Six particles of charge −1 and four of charge 1 in a parabolic dot, at coupling 0.15

In the 3D continuum and in oscillator units, H = Σ (pᵢ² + rᵢ²)/2 + 0.15Σ qᵢqⱼ/rᵢⱼ, with each pair counted once, q = −1 for six particles and q = 1 for four, and no exchange symmetry imposed. Bound the lowest energy E.

Final and intermediate bounds are rounded outwards (lower ones down, upper ones up). Gaps come from the printed numbers.

1. Hall and Post's identity. Σ pᵢ² = ((Σ pᵢ)² + Σ (pᵢ − pⱼ)²)/10, and the same holds for positions. A pair has r = rᵢⱼ, −i∇ = (pᵢ − pⱼ)/2 and g = 5qᵢqⱼ times the coupling. H is the centre of mass, at 3/2, plus 1/5 of a sum over pairs of h = −∇² + r²/4 + g/r, with g = 0.75 for 15 −− pairs, 0.75 for six ++ pairs and −0.75 for 24 +− pairs. Replacing each h by its lowest level bounds E from below. That is an s level, so only s levels count here. At g = 0 the first two are 3/2 and 7/2. In the first, ⟨1/r⟩ = √(2/π), which is between 0.79788 and 0.79789, ⟨r⟩ is twice that, and 1/r has the variance 1 − 2/π < 0.3634.

2. Shared kinetic energy and Bazley. An attraction can take a share t of the kinetic energy, which makes a hydrogen atom at −g²/(4t) and leaves an oscillator scaled by √(1 − t). By Cauchy–Schwarz, a repulsion lifts the lowest level by at least g/⟨r⟩, up to the next s level (Bazley).
g = 0.75: h ≥ 1.5 + min(0.75/(2·0.79789), 2) ≥ 1.9699
g = −0.75: h ≥ 1.5·√0.6 − 0.75²/(4·0.4) ≥ 0.8103
So E ≥ 3/2 + 4.2·1.9699 + 4.8·0.8103 ≥ 13.663.

3. Temple's inequality. In the ground state at g = 0, h has the mean 3/2 + g√(2/π) and the variance g²(1 − 2/π). If the mean is below the second s level, the lowest is at least mean − variance/(second − mean). A repulsion only raises levels, and for an attraction, Weyl's inequality bounds the second s level by the oscillator's second plus the atom's first.
g = 0.75: the second s level is at least 3.5, and the mean is between 2.0984 and 2.0985, so h ≥ 2.0984 − 0.3634·0.75²/(3.5 − 2.0985) ≥ 1.9525, and step 2's value stays.
g = −0.75: the second s level is at least 3.5·√0.74 − 0.75²/(4·0.26) ≥ 2.469, and the mean is between 0.9015 and 0.9016, so h ≥ 0.9015 − 0.3634·0.75²/(2.469 − 0.9016) ≥ 0.7710, and step 2's value stays.
So Temple's inequality gains nothing here.

4. A squeezed Gaussian. Any state's mean energy bounds E from above. Take the ground state without charges, and multiply the variance of each relative (Jacobi) mode by some u, which makes its energy 0.75(u + 1/u). A pair whose variance is multiplied by s has ⟨1/r⟩ = √(2/π)/√s. A like pair has its group's factor. The variance of a +− pair comes from each particle's offset from its group's centre, with the share (n − 1)/(2n) for a group of n, and the rest from the centres' separation. Take u = 1.03 for the five modes within the negative charges, 0.96 for the three modes within the positive charges and 0.8 for the motion of one sign against the other. A +− pair's variance is then multiplied by (5/12)·1.03 + (3/8)·0.96 + (5/24)·0.8 = 1147/1200.
The relative oscillators give 0.75·(5·(1.03 + 1/1.03) + 3·(0.96 + 1/0.96) + 0.8 + 1/0.8) ≤ 13.5446, and the charges 0.15·√(2/π)·(15/√1.03 + 6/√0.96 − 24/√(1147/1200)) ≤ −0.4361. So E ≤ 3/2 + 13.5446 − 0.4361 ≤ 14.609.

Result: 13.663 ≤ E ≤ 14.609. The gap is 33.0% of the attraction in the free ground state, 24·0.15·√(2/π) ≈ 2.87. So the charges lower the energy from 15.

Second case. H = Σ (pᵢ² + rᵢ²)/2 + 0.2Σ qᵢqⱼ/rᵢⱼ, with each pair counted once, q = −1 for six particles and q = 1 for four, and no exchange symmetry imposed.

1. Hall and Post's identity. H is the centre of mass, at 3/2, plus 1/5 of a sum over pairs of h = −∇² + r²/4 + g/r, with g = 1 for 15 −− pairs, 1 for six ++ pairs and −1 for 24 +− pairs.

2. Shared kinetic energy and Bazley.
g = 1: h ≥ 1.5 + min(1/(2·0.79789), 2) ≥ 2.1266
g = −1: h ≥ 1.5·√0.5 − 1²/(4·0.5) ≥ 0.5606
So E ≥ 3/2 + 4.2·2.1266 + 4.8·0.5606 ≥ 13.122.

3. Temple's inequality.
g = 1: the second s level is at least 3.5, and the mean is between 2.2978 and 2.2979, so h ≥ 2.2978 − 0.3634·1²/(3.5 − 2.2979) ≥ 1.9954, and step 2's value stays.
g = −1: the second s level is at least 3.5·√0.66 − 1²/(4·0.34) ≥ 2.108, and the mean is between 0.7021 and 0.7022, so h ≥ 0.7021 − 0.3634·1²/(2.108 − 0.7022) ≥ 0.4435, and step 2's value stays.
So Temple's inequality gains nothing here.

4. A squeezed Gaussian. Take u = 1.04 for the five modes within the negative charges, 0.95 for the three modes within the positive charges and 0.8 for the motion of one sign against the other. A +− pair's variance is then multiplied by (5/12)·1.04 + (3/8)·0.95 + (5/24)·0.8 = 0.95625.
The relative oscillators give 0.75·(5·(1.04 + 1/1.04) + 3·(0.95 + 1/0.95) + 0.8 + 1/0.8) ≤ 13.5492, and the charges 0.2·√(2/π)·(15/√1.04 + 6/√0.95 − 24/√0.95625) ≤ −0.5869. So E ≤ 3/2 + 13.5492 − 0.5869 ≤ 14.463.

Result: 13.122 ≤ E ≤ 14.463. The gap is 35.0% of the attraction in the free ground state, 24·0.2·√(2/π) ≈ 3.83. So the charges lower the energy from 15.

Third case. H = Σ (pᵢ² + rᵢ²)/2 + 0.28Σ qᵢqⱼ/rᵢⱼ, with each pair counted once, q = −1 for six particles and q = 1 for four, and no exchange symmetry imposed.

1. Hall and Post's identity. H is the centre of mass, at 3/2, plus 1/5 of a sum over pairs of h = −∇² + r²/4 + g/r, with g = 1.4 for 15 −− pairs, 1.4 for six ++ pairs and −1.4 for 24 +− pairs.

2. Shared kinetic energy and Bazley.
g = 1.4: h ≥ 1.5 + min(1.4/(2·0.79789), 2) ≥ 2.3773
g = −1.4: h ≥ 1.5·√0.4 − 1.4²/(4·0.6) ≥ 0.1320
So E ≥ 3/2 + 4.2·2.3773 + 4.8·0.1320 ≥ 12.118.

3. Temple's inequality.
g = 1.4: the second s level is at least 3.5, and the mean is between 2.6170 and 2.6171, so h ≥ 2.6170 − 0.3634·1.4²/(3.5 − 2.6171) ≥ 1.8102, and step 2's value stays.
g = −1.4: the second s level is at least 3.5·√0.55 − 1.4²/(4·0.45) ≥ 1.506, and the mean is between 0.3829 and 0.3830, so h ≥ 0.3829 − 0.3634·1.4²/(1.506 − 0.3830) ≥ −0.2514, and step 2's value stays.
So Temple's inequality gains nothing here.

4. A squeezed Gaussian. Take u = 1.05 for the five modes within the negative charges, 0.93 for the three modes within the positive charges and 0.74 for the motion of one sign against the other. A +− pair's variance is then multiplied by (5/12)·1.05 + (3/8)·0.93 + (5/24)·0.74 = 2257/2400.
The relative oscillators give 0.75·(5·(1.05 + 1/1.05) + 3·(0.93 + 1/0.93) + 0.74 + 1/0.74) ≤ 13.5893, and the charges 0.28·√(2/π)·(15/√1.05 + 6/√0.93 − 24/√(2257/2400)) ≤ −0.8687. So E ≤ 3/2 + 13.5893 − 0.8687 ≤ 14.221.

Result: 12.118 ≤ E ≤ 14.221. The gap is 39.2% of the attraction in the free ground state, 24·0.28·√(2/π) ≈ 5.36. So the charges lower the energy from 15.